Stretching zero-point energy of (fluoromethyl)cyclopropane

Consider the 7 bonds to hydrogen of (fluoromethyl)cyclopropane (SMILES FCC1CC1), with the dihedral H–C–C–F near 65°, leaving out all other motion: 1 is C–H (1.105 Å, a = 1.96 Å⁻¹); 2 is C–H (1.105 Å, a = 1.97 Å⁻¹); 3 is C–H (1.096 Å, a = 1.94 Å⁻¹); 4 is C–H (1.093 Å, a = 1.93 Å⁻¹); 5 is C–H (1.094 Å, a = 1.93 Å⁻¹); 6 is C–H (1.095 Å, a = 1.94 Å⁻¹); 7 is C–H (1.093 Å, a = 1.93 Å⁻¹). With Δrᵢ a bond's extension and aᵢ its Morse parameter, let xᵢ = aᵢΔrᵢ ∈ ℝ, pᵢ = −i∂/∂xᵢ and yᵢ = 1 − exp(−xᵢ). Wilson's kinetic matrix and B3LYP/def2-SVP force constants, rounded and without couplings under 0.4%, give symmetric matrices g and f. In cm⁻¹, H = p·gp + y·fy, with

p·gp = 69.7p₁² + 70.4p₂² + 68.2(p₃² + p₆²) + 67.5(p₄² + p₅² + p₇²) − 3.4p₁p₂ − 4.3(p₄p₅ + p₆p₇),
y·fy = 33600y₁² + 33100y₂² + 36400y₃² + 37500(y₄² + y₇²) + 37300y₅² + 36800y₆² + 600y₁y₂.

Bound its lowest eigenvalue E. All claims are about this model, not about experiment.

Bounds, including any figure marked "at least", are rounded outwards (lower ones down, upper ones up); within lower bounds, ε and d·η/2 are rounded up, and the bonds' energies down. The percentages below come from the printed numbers.

Uncoupled, each bond would be a Morse oscillator with energy √(gᵢᵢfᵢᵢ) − gᵢᵢ/4, in all 1512.9083 + 1508.9124 + 1558.5388 + 1574.1153 + 1569.8669 + 1567.1722 + 1574.1153 = 10865.6292. Since |2gᵢⱼpᵢpⱼ| ≤ ε(gᵢᵢpᵢ² + gⱼⱼpⱼ²) for ε = |gᵢⱼ|/√(gᵢᵢgⱼⱼ), and likewise for f, paying for the cross terms leaves the shares (0.975, 0.975, 1, 0.968, 0.968, 0.968, 0.968) of the gᵢᵢ and (0.991, 0.991, 1, 1, 1, 1, 1) of the fᵢᵢ. So E ≥ 1487.27 + 1483.35 + 1558.53 + 1548.99 + 1544.81 + 1542.16 + 1548.99 = 10714.1, and with one quantum in bond 2 the next level is at least 13577.84.

Completing a square with any vector field F(x) gives p·gp ≥ div F − F·g⁻¹F. Take F = N(y − η) for a matrix N with diagonal d, so that div F = Σdᵢ(1 − yᵢ), and put η = f⁻¹d/2. What remains is a quadratic form, and

E ≥ tr N − d·η/2 whenever f − Nᵀg⁻¹N ⪰ 0.

For N = diag(1518.4, 1514.6, 1575.5, 1565.4, 1561.2, 1558.8, 1565.6) that matrix has the pivots 502, 3.35, 4.10, 1160, 5.45, 1140, 4.76, and E ≥ 10859.5 − 116.75. The choice N = √(gf) makes the matrix vanish. Its trace is half the sum of the harmonic frequencies 3032.8, 3080.1, 3124.0, 3126.5, 3151.2, 3225.6, 3228.1, which before their rounding is at least 10984.1544. It has d = (1530.12, 1526.30, 1575.59, 1590.79, 1586.54, 1584.02, 1590.79) and η = (0.0226, 0.0229, 0.0216, 0.0212, 0.0213, 0.0215, 0.0212), whose unrounded values give d·η/2 ≤ 119.4111.

From above, take the product of exp(−bᵢ(1 − mᵢ)xᵢ + bᵢyᵢ), with b = (21.96, 21.68, 23.1, 23.57, 23.51, 23.23, 23.57) and means ⟨y⟩ = m = (0.0226, 0.0229, 0.0216, 0.0212, 0.0213, 0.0215, 0.0212). Its energy is 5373.29 (kinetic) + 5373.20 (variances) + 119.45 (m·fm). Ritz's method multiplies it by polynomials in y. Each distance below is to the best opposite bound, 10864.752371 or 10864.752373, relative to the anharmonic correction 119.4111.

method | bound | distance | time
N diagonal | ≥ 10742.75 | 102% | 40 ms
N on bonds that meet (13 entries) | ≥ 10864.7433 | 0.0076% | 30 ms
N full (49 entries) | ≥ 10864.7433 | 0.0076% | 8 ms
degree 0 (1 function) | ≤ 10866.0 | 1.0% | 40 ms
degree 2 (36 functions) | ≤ 10864.770 | 0.015% | 40 ms
degree 4 (330 functions) | ≤ 10864.752391 | 1.7×10⁻⁵% | 50 ms
degree 6 (1716 functions) | ≤ 10864.752373 | 1.7×10⁻⁶% | 90 ms

Temple's inequality, with the variance 0.001308 at degree 6 and the next level's bound 13577.84, gives E ≥ 10864.752371. That beats the full N. So 10864.752371 ≤ E ≤ 10864.752373 for (fluoromethyl)cyclopropane, and the uncoupled value is too high by at least 0.87.

Forcing some entries of N to zero, and maximizing its trace again, shows what the 5 kinds of pair with the largest |NᵢⱼNⱼᵢ| are worth; the loss is the fall in the lower bound. Couplings are relative to the geometric mean of the diagonal, and the correlation of the y's is the Ritz state's.

pairs | bonds | in g | in f | correlation | loss
(4,5) | C–H, C–H | −0.032 | 0 | −0.016 | 50
(6,7) | C–H, C–H | −0.032 | 0 | −0.016 | 49
(1,2) | C–H, C–H | −0.024 | 0.009 | −0.017 | 23
(1,3) | C–H, C–H | 0 | 0 | 0.000 | <0.3
(1,4) | C–H, C–H | 0 | 0 | −1×10⁻¹¹ | <0.3

For other masses, recalculate the full N, and the Ritz value at degree 6 with b and m adapted to the new g. A deuteron on bond 1 makes g₁₁ = 37.6 and 10466.197 ≤ E ≤ 10466.207. A deuteron on bond 2 makes g₂₂ = 37.97 and 10467.181 ≤ E ≤ 10467.192. A deuteron on bond 3 makes g₃₃ = 36.75 and 10453.606 ≤ E ≤ 10453.616. A deuteron on bond 4 makes g₄₄ = 36.37 and 10449.158 ≤ E ≤ 10449.169. A deuteron on bond 5 makes g₅₅ = 36.37 and 10450.288 ≤ E ≤ 10450.299. A deuteron on bond 6 makes g₆₆ = 36.75 and 10451.086 ≤ E ≤ 10451.097. A deuteron on bond 7 makes g₇₇ = 36.37 and 10449.160 ≤ E ≤ 10449.171. These brackets do not decide which site is lowest.

Gaps and ratios use the printed bounds unless stated. Intermediate decimals and uncertified values are each rounded from full precision. The final lower bound is from Temple's inequality.